Quantum Max Cut on a 2-regular bipartite graph with 6 vertices and 6 edges, with weights

On 6 qubits, hᵢⱼ = (1 − SWAPᵢⱼ)/2 projects on a singlet. Bound the top eigenvalue λ of Σ w hᵢⱼ over the 6 edges:
w = 2 on 1–6, 5–6
w = 1 on 1–2, 2–3, 3–4, 4–5

Bounds are rounded outwards (lower ones down, upper ones up). Percentages come from the printed bounds, and the share of λ that the matching achieves is rounded down.

Any state's score bounds λ from below. A maximum cut, {1,3,5} | {2,4,6}, takes every edge, and scores 8/2 as a product state. Singlets on the matching 1–2, 3–4, 5–6 leave 1/4 on the other edges, and score 4 + 4/4 = 5.

From above, a star of d edges has Σh ≤ (d+1)/2, so the positive parts of 2⟨h⟩ − 1 form a fractional matching. Its dual, yᵢ + yⱼ ≥ w with y = 1 on {1,3,5,6} (0 elsewhere), gives λ ≤ (8 + 4)/2 = 6.

Squares of Hermitian operators are nonnegative, and expand by h² = h and {hᵢⱼ, hᵢₖ} = (hᵢⱼ + hᵢₖ − hⱼₖ)/2. Images are under (1 5)(2 4).
  (3 − 2(h₁₂ + h₂₃))² = 9 − 6(h₁₂ + h₂₃) − 2h₁₃, weight 1, 2 images
  (3 − 2(h₁₆ + h₅₆))² = 9 − 6(h₁₆ + h₅₆) − 2h₁₅, weight 2
The weighted sum is ≥ 0, with constant 2×9 + 2×9 = 36. Dropping non-edges, each coefficient of −h should reach 6w:
  1–2, 4–5: 6
  1–6, 5–6: 2×6 = 12
  2–3, 3–4: 6
So λ ≤ 36/6 = 6.

Diagonalization certifies 5.75851 ≤ λ ≤ 5.75852. Measured from the lower end, the stars are 4.2% off and these squares 4.2%. At level k of a hierarchy, a semidefinite program finds the best sum of squares of degree-k polynomials in Paulis or swaps:
  Pauli level 1 (9 moments): λ ≤ 8.0001, 39% off
  swap level 1 (34 moments): λ ≤ 5.75852, <0.001% off
  Pauli level 2 (34 moments): λ ≤ 5.75852, <0.001% off
  swap level 2 (43 moments, 0.1 s): λ ≤ 5.75852, <0.001% off

Total spin 3 scores 0. For each lower total spin S, the top eigenvalue, and its bound from swap level 1 with ⟨hS²⟩ = S(S+1)⟨h⟩ imposed:
  S = 2, irrep [5,1], dimension 6 − 1 = 5: x/2 ≈ 3.239, where x³ − 11x² + 33x − 24 = 0; bound 3.239
  S = 1, irrep [4,2], dimension 15 − 6 = 9: 4.989; bound 5.005
  S = 0, irrep [3,3], dimension 20 − 15 = 5: x/2 ≈ 5.759, where x³ − 18x² + 83x − 96 = 0; bound 5.759
Only S = 0 has a bound reaching λ.

By the printed squares alone, the matching achieves 5/6 ≥ 83.3% of λ.